Bose–Hubbard model on the triangular superlattice at filling 1

Each site of the infinite triangular superlattice (a triangular lattice with A on one of its three sublattices and B on the others) holds any number of bosons, n = b†b. An A site (1/3 of all) has 6 AB bonds, and a B site has 3 AB bonds and 3 BB bonds.
H = −Σ_AB K_ij − ½ Σ_BB K_ij + Σ u_i, with K_ij = b_i†b_j + h.c. and u = 5n(n − 1), to which B sites add 2n.
Bound e, the lowest energy per site at mean density ⟨n⟩ = 1.

Bounds and percentage ranges are rounded outwards (lower ends down, upper ends up). Gaps and other percentages come from the printed numbers.

Anderson's bound writes H as a sum of overlapping cluster Hamiltonians h, each at least its lowest level. A chemical potential handles the density: replacing u by v = u − 4.6n shifts e by −4.6. Each h conserves N = Σ n, so small N can be diagonalized (levels at or near the minimum are rounded down, to certified floors). For the tail of large N, h is bounded by a sum of one-site floors, since ±K_ij ≤ n_i + n_j.
An AB bond, from A to B, has h = −K₁₂ + (1/6)v₁ + (2/9)v₂. On |0, 2⟩, |1, 1⟩, |2, 0⟩ it is [16/15, −√2, 0; −√2, −121/90, −√2; 0, −√2, 2/15]. For N = 0…4 the lowest levels are 0, −1.677, −2.6153, −2.605, −1.681. For whole n the floor is (5/6)n² − 2.6n ≥ 2n − 6.3 on A and (10/9)n² − (121/45)n ≥ 2n − 74/15 on B, so h ≥ 2N − 337/30, which is at least −1.2334 from N = 5 on.
A BB bond has h = −½K₁₂ + (1/9)(v₁ + v₂). On |1, 1⟩, |2, 0⟩ (symmetrized) it is [−26/45, −1; −1, 8/15]. For N = 0…3 the lowest levels are 0, −0.789, −1.1662, −0.974. For whole n the floor is (5/9)n² − (121/90)n ≥ 0.6n − 5/3 on each end, so h ≥ 0.6N − 10/3, which is at least −0.9334 from N = 4 on.
So e ≥ 4.6 + 2 × (−2.6153) − 1.1662 ≥ −1.797.

For the star of bonds around an A site, let h be 0.74u − 2.39n at the centre, plus the mean of 0.86u − 2.2n − 4.08K over its 6 AB neighbours. For N = 0…10 the lowest levels are 0, −3.262, −4.482, −5.364, −6.005, −6.437, −6.662, −6.6642, −6.419, −5.922, −5.185, and none is below −4.218 from there to N = 13. For whole n the floor is 3.7n² − 10.17n ≥ 1.8n − 9.14 on the centre and (43/60)n² − (443/300)n ≥ 1.8n − 553/150 on each of 6 tips, so h ≥ 1.8N − 31.26, which is at least −6.06 from N = 14 on.
For the star of bonds around a B site, let h be 0.43u − 1.56n at the centre, plus the mean of 0.13u − 0.375n − 0.96K over its 3 AB neighbours, plus the mean of 0.14u − 0.48n − 0.75K over its 3 BB neighbours. For N = 0…10 the lowest levels are 0, −1.166, −1.67, −2.051, −2.345, −2.565, −2.714, −2.79, −2.788, −2.707, −2.548, and none is below −2.314 from there to N = 16. For whole n the floor is 2.15n² − 4.56n ≥ 0.45n − 2.86 on the centre, (13/60)n² − (397/600)n ≥ 0.45n − 1.385 on each of 3 tips and (7/30)n² − 0.55n ≥ 0.45n − 16/15 on each of 3 tips, so h ≥ 0.45N − 10.215, which is at least −2.565 from N = 17 on.
The stars add up to H with u replaced by u − 3.14n, so e ≥ 3.14 + 1/3 × (−6.6642) + 2/3 × (−2.79) ≥ −0.942.

Trial states bound e from above. The best Gutzwiller product of one-site states that was found has probabilities P(0), P(1), … ≈ 0.138, 0.587, 0.250, 0.024, 0.001, <0.001, … with |⟨b⟩| = 0.97 on A, and 0.236, 0.616, 0.140, 0.008, <0.001, … with |⟨b⟩| = 0.86 on B. From its unrounded amplitudes, on-site energy 3.404 and hopping −4.048 give e ≤ −0.644. Products of clusters of 2 sites, holding 1/6 of the AB bonds and 1/6 of the BB bonds, give −0.657. Those of 3 sites, holding 1/3 of the AB bonds and 1/3 of the BB bonds, give −0.673. Those of 4 sites, holding 5/12 of the AB bonds and 5/12 of the BB bonds, give −0.682.

In the table, a cluster's bonds first have equal weights within a class, each with its share of its ends. Then each u, n and bond gets its own weight. The chemical potential is optimized for every entry. Sectors up to the listed N are certified one by one, on symmetric states, which hold the lowest level by Perron–Frobenius. A star's rim is the bonds among its tips. Gaps from the reweighted bounds to −0.682 are relative to T = 4.05, the size of the hopping energy in the cluster product.
clusters | sites | N ≤ | states in the largest sector | e ≥ (equal) | e ≥ (reweighted) | gap | seconds
bonds | 2, 2 | 24 | 25 | −1.797 | −1.764 | 27% | 0.2
triangles | 3 | 8 | 25 | −1.408 | −1.408 | 18% | 0.04
two triangles on one bond | 4, 4 | 10 | 161 | −1.196 | −1.158 | 12% | 0.3
stars | 7, 7 | 17 | 6077 | −0.958 | −0.941 | 6.4% | 2
stars with their rims | 7, 7 | 17 | 17739 | −0.981 | −0.941 | 6.4% | 6

Once averaged over the lattice's symmetries, a state has the same ⟨n⟩, ⟨u⟩ and ⟨K⟩ throughout each class, and reweighting exploits that. The optimum of the equally weighted stars with their rims has these uncertified averages:
part | averages | its best share of the class's u or K
α: 1 A site of degree 6 | ⟨n⟩ = 1.17, ⟨u⟩ = 3.20 | 0.70
β: 6 B sites of degree 3 | ⟨n⟩ = 0.96, ⟨u⟩ = 3.47 | 0.41
6 AB bonds α–β | ⟨K⟩ = 1.74 | 0.64
6 BB bonds β–β | ⟨K⟩ = 1.55 | <0.01
γ: 1 B site of degree 6 | ⟨n⟩ = 0.89, ⟨u⟩ = 3.16 | 0.43
δ: 3 A sites of degree 3 | ⟨n⟩ = 1.13, ⟨u⟩ = 2.77 | 0.30
ε: 3 B sites of degree 3 | ⟨n⟩ = 0.90, ⟨u⟩ = 3.14 | 0.16
3 AB bonds γ–δ | ⟨K⟩ = 1.66 | 0.32
3 BB bonds γ–ε | ⟨K⟩ = 1.44 | 1.00
6 AB bonds δ–ε | ⟨K⟩ = 1.69 | 0.04
After reweighting, ⟨u⟩ = 3.04 on A sites, ⟨u⟩ = 3.32 on B sites, ⟨K⟩ = 1.71 on AB bonds and ⟨K⟩ = 1.49 on BB bonds. Leaving the weights of n, of u or of the bonds unoptimized gives −0.962, −0.972 or −0.971. With all weights free, also making equivalent sites agree on every P(n) up to n = 4 adds nothing visible. Thus −0.941 ≤ e ≤ −0.682, and the Gutzwiller bound is too high by 0.93% to 7.4% of T.

With the hopping scaled by s, using reweighted stars:
s | e ≥ | Gutzwiller e ≤ | its largest |⟨b⟩|
1/4 | 1.250 | 1.334 | 0
1/2 | 0.847 | 1.085 | 0.76
3/4 | 0.048 | 0.314 | 0.91
5/4 | −2.018 | −1.692 | 1.00
3/2 | −3.142 | −2.792 | 1.02
2 | −5.474 | −5.083 | 1.05
As e is concave in s, the true hopping energy at s = 1 is at least (−5.474 + 0.682)/1 = −4.792 and at most (−0.682 − 0.847)/0.5 = −3.058.